Relaxation rate of a facilitated spin chain with additive rates

In equilibrium the sites of an infinite chain independently hold 0 or 1, with probabilities 2/3 and 1/3. Site i is redrawn at a rate equal to the number of the sets {i − 1}, {i + 1} and {i + 2} that hold only 1's. Bound the generator's gap Δ.

All bounds are rounded outwards (lower ones down, upper ones up). The percentage width comes from the printed bounds.

Minus the generator is H = Σhᵢ, where hᵢ = g(1 − average over site i), and the rate g depends on the context, which is written with a dot for that site. A site with 11 on its right is always mobile, so that string can spread to free any site, and only constants are invariant.

On 2 free sites (in parentheses) between fixed ones, the nonzero blocks of H are
0(00,01,10,11)01 (and 1 more with this spectrum): [[1,−1,0,0], [−2,3,0,−1], [0,0,2,−2], [0,−2,−4,6]]/3, characteristic polynomial x(9x³ − 36x² + 35x − 6), eigenvalues 0, 0.217, 1.18, 2.61
0(00,01,10,11)10 (and 1 more with this spectrum): [[2,−1,−1,0], [−2,4,0,−2], [−2,0,4,−2], [0,−4,−4,8]]/3, characteristic polynomial x(3x − 4)(3x² − 14x + 12), eigenvalues 0, (7 − √13)/3, 4/3, (7 + √13)/3
0(00,01,10,11)11 (and 1 more with this spectrum): [[3,−2,−1,0], [−4,6,0,−2], [−2,0,5,−3], [0,−4,−6,10]]/3, characteristic polynomial x(9x³ − 72x² + 167x − 114), eigenvalues 0, 1.26, 2.24, 4.51
0(01,10,11)00: [[1,0,−1], [0,1,−1], [−2,−2,4]]/3, eigenvalues 0, 1/3, 5/3
1(00,01,10,11)11: [[4,−2,−2,0], [−4,7,0,−3], [−4,0,7,−3], [0,−6,−6,12]]/3, characteristic polynomial x(3x − 7)(3x² − 23x + 36), eigenvalues 0, (23 − √97)/6, 7/3, (23 + √97)/6

On 3 free sites, the slowest blocks of H are
0(000,001,010,011,100,101,110,111)01: [[1,−1,0,0,0,0,0,0], [−2,4,0,−1,0,−1,0,0], [0,0,3,−2,0,0,−1,0], [0,−2,−4,8,0,0,0,−2], [0,0,0,0,2,−1,−1,0], [0,−2,0,0,−2,6,0,−2], [0,0,−2,0,−2,0,6,−2], [0,0,0,−4,0,−4,−4,12]]/3, eigenvalues 0, 0.211, 0.543, 1.20, 1.88, …
0(001,010,011,100,101,110,111)00: [[2,0,−1,0,−1,0,0], [0,2,−1,0,0,−1,0], [−2,−2,6,0,0,0,−2], [0,0,0,1,0,−1,0], [−2,0,0,0,4,0,−2], [0,−2,0,−2,0,5,−1], [0,0,−4,0,−4,−2,10]]/3, characteristic polynomial x(729x⁶ − 7290x⁵ + 26649x⁴ − 45468x³ + 37134x² − 13008x + 1444), eigenvalues 0, 0.202, 0.509, 1.24, 1.92, …
1(000,001,010,011,100,101,110,111)00: [[1,0,0,0,−1,0,0,0], [0,3,0,−1,0,−2,0,0], [0,0,3,−1,0,0,−2,0], [0,−2,−2,7,0,0,0,−3], [−2,0,0,0,3,0,−1,0], [0,−4,0,0,0,6,0,−2], [0,0,−4,0,−2,0,7,−1], [0,0,0,−6,0,−4,−2,12]]/3, eigenvalues 0, 0.106, 0.465, 1.19, 1.87, …

Upper bounds. A test function Σₓe^(ikx)uₓ gives Δ ≤ f/S, its Dirichlet form over its variance, per site. Below, [w] is 1 where the string w occurs and 0 elsewhere. For u = [000000] at k = 0, f sums probability × rate × |change|² over one direction of each move that contributes: 00000(1→0)01 64/6561 × 2/3 × 4; 00000(1→0)10 64/6561 × 2/3 × 1; 00000(1→0)11 32/6561 × 4/3 × 1; 10000(1→0)01 32/6561 × 2/3 × 1; 1(1→0)00000 32/2187 × 2/3 × 1. S is the Fourier sum of the covariances at all distances, and both come from unrounded values. The best few distinct bounds from each length of string, with k the best multiple of π/2 or π/3 for each u:
u | mean | covariance at distance 0, 1, … | k | S | f | Δ ≤
[0] | 2/3 | 2/9 | 0 | 2/9 | 2/9 | 1
[00] | 4/9 | 20/81, 8/81 | 0 | 4/9 | 64/243 | 16/27
[01] | 2/9 | 14/81, −4/81 | 0 | 2/27 | 22/243 | 11/9
[000] | 8/27 | 152/729, 80/729, 32/729 | 0 | 376/729 | 128/729 | 16/47
[100] | 4/27 | 92/729, −16/729, −16/729 | π/2 | 124/729 | 32/243 | 24/31
[0000] | 16/81 | 1040/6561, 608/6561, 320/6561, 128/6561 | 0 | 3152/6561 | 256/2187 | 48/197
[00000] | 32/243 | 0.114, 0.0704, 0.0412, 0.0217, … | 0 | 7840/19683 | 512/6561 | 48/245
[000000] | 64/729 | 0.0801, 0.0508, 0.0313, 0.0183, … | 0 | 0.308 | 0.0520 | 0.169
Optimizing u on 2, 3, 7, 9 sites (2, 4, 64, 256 parameters, 0.4 s) gives Δ ≤ 0.576, 0.312, 0.124, 0.101 at k = 0.

Lower bounds. Let εₘ be the least nonzero level of m consecutive terms with the worst fixed boundary. Terms more than 2 apart commute, so their products are ≥ 0, and ‖h‖ ≤ 3. Squaring the block and adding its translates, as Knabe did, then gives Δ ≥ (mεₘ − 2² × 3)/(m − 2), which no length below makes positive. More flexibly, a semidefinite program makes Σᵢⱼhᵢhⱼ/(m − |i − j|) − γΣhᵢ/m + Y⊗1 − 1⊗Y ≥ 0 on the block, where Y acts on the excited states of m − 1 terms, within each class of strings that they connect. Over all translates Y cancels and only distant products are missing, so H² ≥ γH and Δ ≥ γ.
m | largest matrix | εₘ ≥ | that boundary | unknowns in Y | γ | seconds
3 | 8 | 0.1056 | 1…00 | 45 | fails (≈ −0.36) | 0.03
4 | 16 | 0.0663 | 1…00 | 217 | fails (≈ −0.11) | 0.05
5 | 32 | 0.0475 | 1…00 | 945 | 0.00569 | 0.5
6 | 64 | 0.0369 | 1…00 | 3937 | 0.00879 | 15
7 | 128 | 0.0304 | 1…00 | – | not run | 0.07
8 | 256 | 0.0260 | 1…00 | – | not run | 0.3

What mattered at m = 5. Each version of that inequality is limited by a worst block state (uncertified), whose products at distance 0, 1, … add up to about the best γ, in units of its energy. With Y = 0 it has 9, 10, 31, 19, 31% of its energy on successive terms, whereas Y forces equal shares.
version | % of its energy in the leading contexts | products by distance | γ
Y = 0 | 0·01: 66, 0·10: 24, 0·11: 4, 1·01: 3, the rest: 3 | 1.080, −0.490, −0.941, 0.054, 0.041 | none
no products beyond distance 2 | 0·01: 54, 0·10: 22, 0·11: 11, 1·00: 7, the rest: 6 | 1.181, −0.443, −0.937 | none
full | 1·00: 52, 0·01: 23, 0·10: 14, 1·10: 5, the rest: 6 | 1.1074, −0.8621, −0.2800, 0.0210, 0.0194 | 0.00569

So 0.00879 ≤ Δ ≤ 0.101, a width of 91% of the upper bound.